The lowest band of a two-dimensional electron in a reversing magnetic field

H = −∂²/∂x² + (−i∂/∂y − A(x))² acts in the continuum plane. The field B = A′ is 2 for x < 0, −1 for 0 < x < 1 and 1 for x > 1, and A(0) = 0. Enclose E, the bottom of the spectrum.

Bounds are rounded outwards (lower ones down, upper ones up), and the least values of G and the parabolas' minima are rounded down. Gaps come from the printed numbers.

Here A = 2x, −x and x − 2 in turn. For ψ = e^(iky)f(x), the potential for f is (A − k)², with lowest level E(k). The commutator of the two velocities gives H ≥ B ≥ −1. Keeping some kinetic energy, H ≥ −0.75∂²/∂x² + ½B, a potential with steps 1, −0.5 and 0.5 whose spectrum starts above 0.368.

From above, take f = 21 + 8x − 4x² on −1.5 < x < 3.5, and 0 elsewhere.
x | ∫f² | ∫f′² | ∫Af² | ∫A²f²
−1.5 to 0 | 1359/5 | 312 | −4563/20 | 10287/35
0 to 1 | 8423/15 | 64/3 | −8891/30 | 21191/105
1 to 3.5 | 2500/3 | 1000/3 | −4375/24 | 23125/84
The best k is ⟨A⟩ ≈ −0.424085, with energy 0.4000 + 0.4626 − 0.1798, so E ≤ 0.683.

At k = −0.5, for any continuous F, expanding ∫(f′ + Ff)² ≥ 0 bounds E(k) by the least of G = F′ − F² + (A + 0.5)².
x | F | G | least
below −0.5 | −0.22 + 1.6x | 1.8016 + 2.704x + 1.44x² | 0.532
−0.5 to −0.25 | −0.38 + 1.28x | 1.3856 + 2.9728x + 2.3616x² | 0.489
−0.25 to 0 | −0.45 + x | 1.0475 + 2.9x + 3x² | 0.510
0 to 0.25 | −0.45 + 0.52x | 0.5675 − 0.532x + 0.7296x² | 0.480
0.25 to 0.5 | −0.46 + 0.56x | 0.5984 − 0.4848x + 0.6864x² | 0.512
0.5 to 0.75 | −0.44 + 0.52x | 0.5764 − 0.5424x + 0.7296x² | 0.487
0.75 to 1 | −0.38 + 0.44x | 0.5456 − 0.6656x + 0.8064x² | 0.500
1 to 1.25 | −0.42 + 0.48x | 2.5536 − 2.5968x + 0.7696x² | 0.510
1.25 to 1.5 | −0.57 + 0.6x | 2.5251 − 2.316x + 0.64x² | 0.491
1.5 to 1.75 | −0.69 + 0.68x | 2.4539 − 2.0616x + 0.5376x² | 0.492
1.75 to 2 | −0.76 + 0.72x | 2.3924 − 1.9056x + 0.4816x² | 0.507
2 to 2.25 | −0.76 + 0.72x | 2.3924 − 1.9056x + 0.4816x² | 0.507
2.25 to 2.5 | −0.67 + 0.68x | 2.4811 − 2.0888x + 0.5376x² | 0.502
above 2.5 | −1.22 + 0.9x | 1.6616 − 0.804x + 0.19x² | 0.839
So E(−0.5) ≥ 0.480, against an uncertified estimate of 0.580.

Outside −5 ≤ k ≤ 4, |A − k| ≥ 4 for 0 ≤ x ≤ 1. Any zero of A − k then has 2.5 magnetic lengths of uniform field on each side. Cut out with Neumann ends, that oscillator starts above 0.98|B|, and the potential is higher everywhere else, so E(k) ≥ 0.98. In between, E(k) − k² is a minimum of functions linear in k, so it's concave and lies above its chords. Fine step potentials bound E(k) at each node:
k | E(k) ≥ | parabola below E back to the last node (rounded) | its minimum
−5 | 1.999 | – | –
−3.5 | 1.998 | k² + 8.49933333k + 19.49566667 | 1.435 at −4.25
−2 | 1.819 | k² + 5.3807k + 8.5803 | 1.342 at −2.69
−0.7 | 0.616 | k² + 1.7746k + 1.3682 | 0.580 at −0.89
−0.5 | 0.580 | k² + 1.0200k + 0.8400 | 0.579 at −0.51
−0.4 | 0.583 | k² + 0.9300k + 0.7950 | 0.578 at −0.47
0 | 0.714 | k² + 0.7275k + 0.7140 | 0.581 at −0.36
0.9 | 0.987 | k² − 0.5967k + 0.7140 | 0.624 at 0.30
2 | 0.999 | k² − 2.8891k + 2.7772 | 0.690 at 1.44
3 | 0.999 | k² − 5.0000k + 6.9990 | 0.749 at 2.50
4 | 0.999 | k² − 7.0000k + 12.9990 | 0.749 at 3.50
The weakest stretch, −0.5 to −0.4, gives E ≥ 0.578.

Finite elements at k = −0.476 give E ≤ 0.57987. Adding nodes where the bound is weakest, with each E(k) bounded to five places:
nodes | weakest k | lower | gap/max abs(B) | seconds
2 | −0.44 | −19 | 9.8 | 0.9
4 | 1.96 | −3.2 | 1.9 | 1
7 | 3.00 | −0.01 | 0.29 | 2
11 | −0.47 | 0.57918 | 3.5e-4 | 3
12 | −0.48 | 0.57975 | 6.0e-5 | 4
With 12 nodes, the parabolas stay above the unrounded upper bound outside [−0.5, −0.4], so any minimizing k lies there.

At k = −0.476, ⟨x⟩ ≈ 0.92, ⟨(A − k)²⟩ ≈ 0.223 and E″ ≈ 1.4, and the regions hold 0.1498, 0.3904 and 0.4598 of the state (uncertified). The band dips at least 0.420 below the bulk Landau level 1.